A two-dimensional exciton with Rashba coupling in both bands

In effective atomic units, H = ½p² + 1.5(σ_xp_y − σ_yp_x) − 0.75(τ_xp_y − τ_yp_x) − 1/r describes the relative motion at zero total momentum, with Pauli matrices σ and τ for the two carriers and no exchange. Enclose E, the lowest level with J_z = L_z + (σ_z + τ_z)/2 = 2, in the 2D continuum.

Bounds are rounded outwards (lower ones down, upper ones up), and each ε up to which W ≥ 0 is proved is rounded down. Gaps and percentages come from the printed numbers.

Without the attraction, H₀ has the lowest band ½p² − √((2.25p_y)² + (2.25p_x)²). Its minimum is at |p| = 2.25, where the energy is E₀ = −2.25²/2 = −81/32.

Absorbing the coupling into a matrix gauge field costs at most (5.0625 + 5.0625)/2, so the diamagnetic inequality gives E ≥ −2 − 5.0625 = −7.0625. Giving 0.11p² to the attraction puts its lowest level in this sector, n = 3/2, at −(2/9)/0.22. Then the band of H₀ − 0.11p² starts at −2.25²/1.56 = −675/208. Together, E ≥ −4.2553. From above, the trial function r e^(−λr) with n, m, spin = 3/2, 1, ↑↑ has ⟨H⟩ = 0.5λ² − (2/3)λ, and λ = 0.67 gives E ≤ −0.2222.

To prove E ≥ ε, show that H − ε has no negative eigenvalue. For a share t of the kinetic energy, write H − ε = [t(p² + λ²)/2 − 1/r] + W. The bracket is diagonal in the Sturmians, which are Coulomb functions with the common exponent λ and ⟨1/r⟩ = 1. Its entries are tλn − 1, with n = radial nodes + |m| + ½, so only the first few are negative. If W ≥ 0, then W ≥ WP(PWP)⁻¹PW for any projector P (Aronszajn), and with P on a few Sturmians that leaves a finite matrix. For one function φ, with w = ⟨s, Wφ⟩ on each Sturmian s, the determinant changes sign, so that one negative eigenvalue is lifted, if ⟨φ, Wφ⟩ + Σw²/(tλn − 1) < 0. Sturmians left out of a table have w = 0.

Take t = 0.2, λ = 2.5 and ε = −3.79. Then the band of H₀ − 0.1p² starts at −2.25²/1.6 = −405/128. That is at least ε + tλ²/2 = −3.165, so W ≥ 0. For the single Sturmian φ with n, m, spin = 3/2, 1, ↑↑,
  Wφ = [3/r + 0.665 + 1.5(σ_xp_y − σ_yp_x) − 0.75(τ_xp_y − τ_yp_x)]φ.
The table has each operator's element between s and φ at λ = 1. By scaling, w is their sum with the weights 0.665/2.5 = 0.266, 1.5 and −0.75, plus 3 for s = φ.
s (n, m, spin) | overlap | σ_xp_y − σ_yp_x | τ_xp_y − τ_yp_x | w | tλn − 1 | w²/(tλn − 1)
3/2, 1, ↑↑ | 3/2 | 0 | 0 | 3.399 | −0.25 | −46.21
5/2, 1, ↑↑ | −√3/2 | 0 | 0 | −0.2304 | 0.25 | 0.2123
5/2, 2, ↑↓ | 0 | 0 | √3 | −1.299 | 0.25 | 6.750
5/2, 2, ↓↑ | 0 | √3 | 0 | 2.598 | 0.25 | 27.00
The last column and ⟨φ, Wφ⟩ = 3.399 add up to −8.8 < 0. That lifts the bracket's only negative entry, so E ≥ −3.79.

Now P takes all Sturmians with n ≤ N. The upper bound is Rayleigh–Ritz's in the same shells, with its own λ, and both are checked in interval arithmetic.
N | functions | λ | t | lower | upper | gap/binding | seconds, given λ
3/2 | 1 | 2.7 | 0.18 | −3.79 | −0.2 | 4.3 | 0.007
5/2 | 4 | 2.7 | 0.154 | −3.56 | −2.0 | 1.9 | 0.009
7/2 | 8 | 2.7 | 0.14 | −3.462 | −3.18 | 0.34 | 0.008
11/2 | 16 | 2.7 | 0.13 | −3.390 | −3.341 | 0.058 | 0.008
15/2 | 24 | 2.7 | 0.128 | −3.3733 | −3.3655 | 0.0093 | 0.01
21/2 | 36 | 2.7 | 0.128 | −3.37024 | −3.36977 | 5.6e-4 | 0.01
29/2 | 52 | 2.7 | 0.128 | −3.3700621 | −3.3700532 | 1.1e-5 | 0.01
41/2 | 76 | 2.7 | 0.12 | −3.370058706 | −3.370058679 | 3.2e-8 | 0.01
The binding energy obeys 0.838808679 ≤ E₀ − E ≤ 0.838808706, and relative gaps use its lower end. The earlier lower bounds fall short of the best upper one by 440% (diamagnetic inequality), 106% (shared kinetic energy) and 50% (one-function projection).

Perturbation theory from −2/9 adds −5.625 (|m| = 2) at second order. Its total, −5.85, is below the best lower bound by 296% of the binding energy.

At N = 29/2 and λ = 2.7, a small t leaves more Sturmians with tλn < 1, and a large t makes W ≥ 0 fail sooner:
t | 1/(tλ) | W ≥ 0 is proved up to ε = | lower
0.01 | 37.0 | −2.5933 | none found
0.03 | 12.3 | −2.7189 | −3.37035
0.07 | 5.29 | −2.9770 | −3.370083
0.128 | 2.89 | −3.3694 | −3.3700621
0.25 | 1.48 | −4.2863 | −4.287

The best Ritz function's moments (uncertified), with the first trial's in brackets, are ⟨1/r⟩ ≈ 1.06 (0.447), ⟨r⟩ ≈ 1.16 (2.99), ⟨σ_xp_y − σ_yp_x⟩ ≈ −2.53 (0), ⟨τ_xp_y − τ_yp_x⟩ ≈ 2.52 (0), ⟨σ_z⟩ ≈ 0.0529 (1.00) and ⟨σ·τ⟩ ≈ −0.962 (1.00). The weights of abs(m) = 1, 2 and 3 are 0.2934, 0.4910 and 0.2156.

Other levels, bounded the same way:
sector | level | lower | upper | level − E ≥ | ≤
J_z = 0, even mirror parity | 1 | −2.51857 | −2.51856 | 0.85148 | 0.85150
J_z = 0, odd mirror parity | 1 | −5.73586 | −5.73585 | −2.36581 | −2.36579
J_z = 1 | 1 | −4.92154 | −4.92152 | −1.55149 | −1.55146

The sector's lowest level of H + g(σ_xp_y − σ_yp_x) is concave in g, and its slope is the mean ⟨σ_xp_y − σ_yp_x⟩. So the chords between lower bounds at ±g and E ≤ −3.370058679 enclose that mean.
g | lower at g | lower at −g | mean ≥ | ≤
0.4 | −4.458462823 | −2.437637971 | −2.73 | −2.33
0.04 | −3.471876159 | −3.269800855 | −2.546 | −2.506
0.005 | −3.382700592 | −3.357441189 | −2.5284 | −2.5234